Ground-state bootstrap of four planar rotors with dipole-like coupling

The angles φⱼ have period 2π, and nⱼ = −i ∂/∂φⱼ has no cut-off. H = 0.5n₁² + n₂² + n₃² + n₄² + V, with
  V = −4.5 cos(φ₁ + φ₄) − 1.5 cos(φ₁ − φ₄) − 4.5 cos(φ₂ + φ₄) − 1.5 cos(φ₂ − φ₄) − 4.5 cos(φ₃ + φ₄) − 1.5 cos(φ₃ − φ₄).
Bound the ground energy E₀ on both sides.

Bounds are rounded outwards (lower ones down, upper ones up). Gaps and growth factors come from the printed numbers.

The ground state is invariant under (φ₁, φ₂, φ₃, φ₄) → (−φ₁, −φ₂, −φ₃, −φ₄), (φ₁, φ₂, φ₃, φ₄) → (φ₁ + π, φ₂ + π, φ₃ + π, φ₄ + π) and (φ₂, φ₃) → (φ₃, φ₂). For an angle θ, write i[H, θ] = 2κm with [θ, m] = i, and V′ = i[m, V]. The stationarity of m sin tθ is the recursion 2κt⟨m cos tθ m⟩ = ⟨V′ sin tθ⟩ − ½κt³⟨cos tθ⟩. For instance, at t = 1:
  θ = φ₁ + φ₄: κ = 1.5, m = (n₁ + 2n₄)/3, V′ = 4.5 sin(φ₁ + φ₄) − 0.5 sin(φ₁ − φ₄) + 3 sin(φ₂ + φ₄) − sin(φ₂ − φ₄) + 3 sin(φ₃ + φ₄) − sin(φ₃ − φ₄)
    ⟨m cos θ m⟩ = (9 + ⟨cos 2φ₁⟩ + 2⟨cos(φ₁ + φ₂)⟩ + 2⟨cos(φ₁ + φ₃)⟩ − 3⟨cos(φ₁ + φ₄)⟩ + 6⟨cos(φ₁ − φ₃)⟩ + 6⟨cos(φ₁ − φ₂)⟩ − ⟨cos 2φ₄⟩ − 9⟨cos(2φ₁ + 2φ₄)⟩ − 6⟨cos(φ₁ + φ₂ + 2φ₄)⟩ − 6⟨cos(φ₁ + φ₃ + 2φ₄)⟩ − 2⟨cos(φ₁ − φ₃ + 2φ₄)⟩ − 2⟨cos(φ₁ − φ₂ + 2φ₄)⟩)/12
  θ = φ₁ − φ₄: κ = 1.5, m = (n₁ − 2n₄)/3, V′ = −1.5 sin(φ₁ + φ₄) + 1.5 sin(φ₁ − φ₄) − 3 sin(φ₂ + φ₄) + sin(φ₂ − φ₄) − 3 sin(φ₃ + φ₄) + sin(φ₃ − φ₄)
    ⟨m cos θ m⟩ = (3 + 3⟨cos 2φ₁⟩ + 6⟨cos(φ₁ + φ₂)⟩ + 6⟨cos(φ₁ + φ₃)⟩ − 3⟨cos(φ₁ − φ₄)⟩ + 2⟨cos(φ₁ − φ₃)⟩ + 2⟨cos(φ₁ − φ₂)⟩ − 3⟨cos 2φ₄⟩ − 3⟨cos(2φ₁ − 2φ₄)⟩ − 2⟨cos(φ₁ + φ₂ − 2φ₄)⟩ − 2⟨cos(φ₁ + φ₃ − 2φ₄)⟩ − 6⟨cos(φ₁ − φ₃ − 2φ₄)⟩ − 6⟨cos(φ₁ − φ₂ − 2φ₄)⟩)/12

For a real periodic F, H is the local energy ε = (H exp F)/exp F plus a positive form in the operators ∂ⱼ − ∂ⱼF. Take
  F = 0.1 cos(φ₁ + φ₄) − 0.2 cos(φ₁ − φ₄) + 0.9 cos(φ₂ + φ₄) + 0.6 cos(φ₂ − φ₄) + 0.9 cos(φ₃ + φ₄) + 0.6 cos(φ₃ − φ₄)
  ∂₁F = −0.1 sin(φ₁ + φ₄) + 0.2 sin(φ₁ − φ₄)
  ∂₂F = −0.9 sin(φ₂ + φ₄) − 0.6 sin(φ₂ − φ₄)
  ∂₃F = −0.9 sin(φ₃ + φ₄) − 0.6 sin(φ₃ − φ₄)
  ∂₄F = −0.1 sin(φ₁ + φ₄) − 0.2 sin(φ₁ − φ₄) − 0.9 sin(φ₂ + φ₄) + 0.6 sin(φ₂ − φ₄) − 0.9 sin(φ₃ + φ₄) + 0.6 sin(φ₃ − φ₄)
  ε = −2.3775 + 0.01 cos 2φ₁ + 0.12 cos(φ₁ + φ₂) + 0.12 cos(φ₁ + φ₃) − 4.35 cos(φ₁ + φ₄) − 1.8 cos(φ₁ − φ₄) + 0.03 cos(φ₁ − φ₃) + 0.03 cos(φ₁ − φ₂) − 1.08 cos(φ₂ + φ₃) − 2.7 cos(φ₂ + φ₄) − 0.3 cos(φ₂ − φ₄) − 1.17 cos(φ₂ − φ₃) − 2.7 cos(φ₃ + φ₄) − 0.3 cos(φ₃ − φ₄) − 0.01 cos 2φ₄ + 0.0075 cos(2φ₁ + 2φ₄) + 0.03 cos(2φ₁ − 2φ₄) + 0.09 cos(φ₁ + φ₂ + 2φ₄) − 0.12 cos(φ₁ + φ₂ − 2φ₄) + 0.09 cos(φ₁ + φ₃ + 2φ₄) − 0.12 cos(φ₁ + φ₃ − 2φ₄) + 0.06 cos(φ₁ − φ₃ + 2φ₄) − 0.18 cos(φ₁ − φ₃ − 2φ₄) + 0.06 cos(φ₁ − φ₂ + 2φ₄) − 0.18 cos(φ₁ − φ₂ − 2φ₄) + 0.81 cos(2φ₂ + 2φ₄) + 0.36 cos(2φ₂ − 2φ₄) + 0.81 cos(φ₂ + φ₃ + 2φ₄) + 0.36 cos(φ₂ + φ₃ − 2φ₄) + 0.54 cos(φ₂ − φ₃ + 2φ₄) + 0.54 cos(φ₂ − φ₃ − 2φ₄) + 0.81 cos(2φ₃ + 2φ₄) + 0.36 cos(2φ₃ − 2φ₄)
A sum of squares proves ε ≥ −13.2, so E₀ ≥ −13.2.

At level L, an operator O combines products of up to L of V's exponentials, and of up to L − 1 with one nⱼ. Every state has ⟨O†O⟩ ≥ 0, and the ground state is stationary and has ⟨O†[H, O]⟩ ≥ 0 too. The least and greatest ⟨H⟩ that they allow bound E₀, by exactly checked semidefinite duals. The gap is from the lower bound to the best trial energy, relative to the zero-point energy, E₀ − min V ≈ 7.12.

L | operators | lower, from ⟨O†O⟩ alone | lower | upper | gap | seconds
1 | 17 | −11.56 | −11.44 | none | 0.079 | 0.2
2 | 121 | −10.913 | −10.891 | −8.15 | 0.0015 | 46

Trial states give E₀ ≤ −10.74 (a product state) and E₀ ≤ −10.880 (all |nⱼ| ≤ 6). With constraints left out at level 2:

restriction | lower | distance from the best trial energy grows by
only multiples of one term's angle | −10.901 | ×1.9
⟨O†[H, O]⟩ ≥ 0 only at level 1, stationarity kept | −10.911 | ×2.8
no new operator uses φ₂ + φ₄ or φ₃ + φ₄ | −10.932 | ×4.7

The constraints bound other means too. The last two columns are uncertified.

mean of | certified at level 2, with ⟨H⟩ ≤ the trial energy | an optimum of ⟨O†O⟩ ≥ 0 at level 1 | product state
cos(φ₁ − φ₄) | [0.7660, 0.7744] | 0.77 | 0.81
cos(φ₁ + φ₄) | [0.8264, 0.8305] | 0.82 | 0.81
cos(φ₂ − φ₄) | [0.7212, 0.7291] | 0.74 | 0.77
cos(φ₂ + φ₄) | [0.7914, 0.7949] | 0.80 | 0.77

The harmonic approximation min V + ½Σω, with min V ≈ −18 and ω ≈ 2.26, 3.11, 3.46, 6.26, gives −10.455, which is provably too high.